Choosing moments to bound the energy of oxazole in the Hubbard model

The molecule is C₃H₃NO, with the SMILES c1cocn1. Its five heavy atoms, numbered in that order, have one π orbital each, and the five bonds are 1–2–3–4–5 and 1–5. The Hamiltonian is H = −t Σ hᵢⱼ + Σ εᵢnᵢ + U Σ nᵢ↑nᵢ↓, where hᵢⱼ = Σσ (c†ᵢσ cⱼσ + h.c.) hops along a bond. Here t = 1 and U = 1, so energies are in units of t. The site energy εᵢ is −2.5 on oxygen 3, −0.5 on nitrogen 5, and 0 elsewhere.

E₀ is the lowest energy of this finite lattice model with six π electrons. Which of 10 families of constraints raise a lower bound on it most?

Bounds are rounded outwards (lower ones down, upper ones up). Unless stated otherwise, gaps and percentages come from the printed numbers.

The Hückel levels are −3.234, −1.559, −0.676, 1 and 1.468, so six free electrons close a shell below a gap of 1.676, at a total of −10.94. With the interaction, the best determinant found gives E₀ ≤ −9.0285, and a numerical eigenvector of spin 0 over 100 determinants gives E₀ ≤ −9.1019. Their difference, 0.0734, serves as the correlation energy.

A ground state makes the matrix ⟨A†B⟩ positive semidefinite for A, B in any list of operators, and has ⟨A†(Σnᵢ − 6)⟩ = 0, so the least ⟨H⟩ under these conditions is a lower bound. The first list has 1, cᵢσ, nᵢ, nᵢ↑nᵢ↓, cᵢ↑cᵢ↓, the spins Sᵢ and their adjoints. Averaging over spin rotations leaves 80 unknown moments, and the bound is −9.9186. No state has the optimal moments found. They make atom 2 empty, single and double with probabilities p₀ = 0.000, p₁ = 1.000 and p₂ = 0.000, for which Cauchy–Schwarz limits √(⟨h₁₂⟩² + ⟨h₂₃⟩²) to √(8p₁)(√p₀ + √p₂) = 0.00, yet they have √(1.589² + 0.837²) = 1.80.

At atom 1 the equations of motion are
  [c₁↑, H] = −c₂↑ − c₅↑ + n₁↓c₁↑,
  [n₁↓c₁↑, H] = n₁↓c₁↑ − (n₁↓c₂↑ − S⁻₁c₂↓ + c†₂↓c₁↑c₁↓) − (n₁↓c₅↑ − S⁻₁c₅↓ + c†₅↓c₁↑c₁↓).
They suggest some of these 10 candidates, each taken together with adjoints, spin-rotated images and i ↔ j:
- Hubbard operators: nᵢ↓cᵢ↑ on the 5 atoms
- spin-flip hops: c†ᵢ↑cⱼ↓ on the 5 bonds
- singlet pairs: cᵢ↑cⱼ↓ − cᵢ↓cⱼ↑ on the 5 bonds
- spin-dressed electrons: Sᶻᵢcⱼ↑ + S⁻ᵢcⱼ↓ on the 5 bonds
- pair-dressed holes: c†ⱼ↓cᵢ↑cᵢ↓ on the 5 bonds
- spin twists: Sᵢ×Sⱼ on the 5 bonds
- assisted hops: Σσ (nᵢ,−σ − ½)c†ᵢσ cⱼσ on the 5 bonds
- distant spin dressings: Sᶻᵢcₖ↑ + S⁻ᵢcₖ↓ on the 5 pairs i, k two bonds apart
- distant hops: c†ᵢσ cₖσ′ on the 5 pairs i, k two bonds apart
- three-site density matrices: ρ ⪰ 0 on the 5 connected triples

Each round tries every candidate left. The table gives the share of the remaining gap that it closes, and the best is kept. A row ends when its family is kept. We stop after three rounds. Figures for sets whose bounds aren't printed use unrounded values.

candidate | round 1 | round 2 | round 3
Hubbard operators | 96%
spin-flip hops | 9% | 0% | 8%
singlet pairs | 42% | 0% | 27%
spin-dressed electrons | 0% | 69% | 76%
pair-dressed holes | 62% | 18% | 40%
spin twists | 0% | 0% | 0.1%
assisted hops | 45% | <0.1% | 3%
distant spin dressings | 0% | 29% | 31%
distant hops | 15% | 0% | 6%
three-site density matrices | 96% | 84%

round | added | moments | largest block | seconds for the kept set | E₀ ≥ | gap/correlation energy
1 | Hubbard operators | 110 | 10 | 0.06 | −9.1320 | 41%
2 | three-site density matrices | 450 | 10 | 0.7 | −9.1068 | 6.7%
3 | spin-dressed electrons | 490 | 20 | 0.8 | −9.1031 | 1.6%

The spin-dressed electrons work together with the Hubbard operators: they raise the bound by under 0.001 in round 1, but by 0.021 in round 2. Once the Hubbard operators are in, the gain from three-site density matrices falls from 0.782 to 0.0252. Leaving one family out of the final set multiplies its gap by 12 (Hubbard operators), 8.3 (three-site density matrices) and 4.1 (spin-dressed electrons).

Here are some uncertified moments of the optima found, beside the trial state's. Spin correlations are left out where the energy needn't fix them yet.

moment | round 1 | round 2 | round 3 | trial state
⟨n₁⟩ | 1.067 | 1.071 | 1.072 | 1.072
⟨n₃⟩ | 1.725 | 1.724 | 1.724 | 1.724
⟨n₄⟩ | 0.951 | 0.945 | 0.944 | 0.944
⟨n₅⟩ | 1.238 | 1.240 | 1.240 | 1.240
⟨n₁↑n₁↓⟩ | 0.239 | 0.251 | 0.252 | 0.252
⟨n₂↑n₂↓⟩ | 0.203 | 0.218 | 0.220 | 0.221
⟨n₃↑n₃↓⟩ | 0.738 | 0.739 | 0.739 | 0.739
⟨n₄↑n₄↓⟩ | 0.171 | 0.183 | 0.184 | 0.185
⟨n₅↑n₅↓⟩ | 0.344 | 0.354 | 0.354 | 0.355
⟨h₁₂⟩ | 1.545 | 1.565 | 1.567 | 1.567
⟨h₁₅⟩ | 1.099 | 1.085 | 1.082 | 1.082
⟨h₂₃⟩ | 0.849 | 0.848 | 0.847 | 0.848
⟨h₃₄⟩ | 0.911 | 0.915 | 0.916 | 0.917
⟨h₄₅⟩ | 1.492 | 1.508 | 1.510 | 1.510
⟨S₁·S₂⟩ | – | −0.288 | −0.288 | −0.287
⟨S₁·S₅⟩ | – | −0.126 | −0.131 | −0.130
⟨S₂·S₃⟩ | – | −0.070 | −0.072 | −0.072
⟨S₃·S₄⟩ | – | −0.084 | −0.085 | −0.086

The mean occupations per one-electron orbital, each rounded on its own, are:

level | round 1 | round 2 | round 3 | trial state
−3.234 | 1.998 | 1.997 | 1.996 | 1.996
−1.559 | 1.991 | 1.992 | 1.991 | 1.991
−0.676 | 1.958 | 1.974 | 1.977 | 1.979
1.000 | 0.036 | 0.023 | 0.021 | 0.020
1.468 | 0.017 | 0.014 | 0.015 | 0.015

With the multipliers checked in interval arithmetic, the families kept give −9.1031 ≤ E₀ ≤ −9.1019.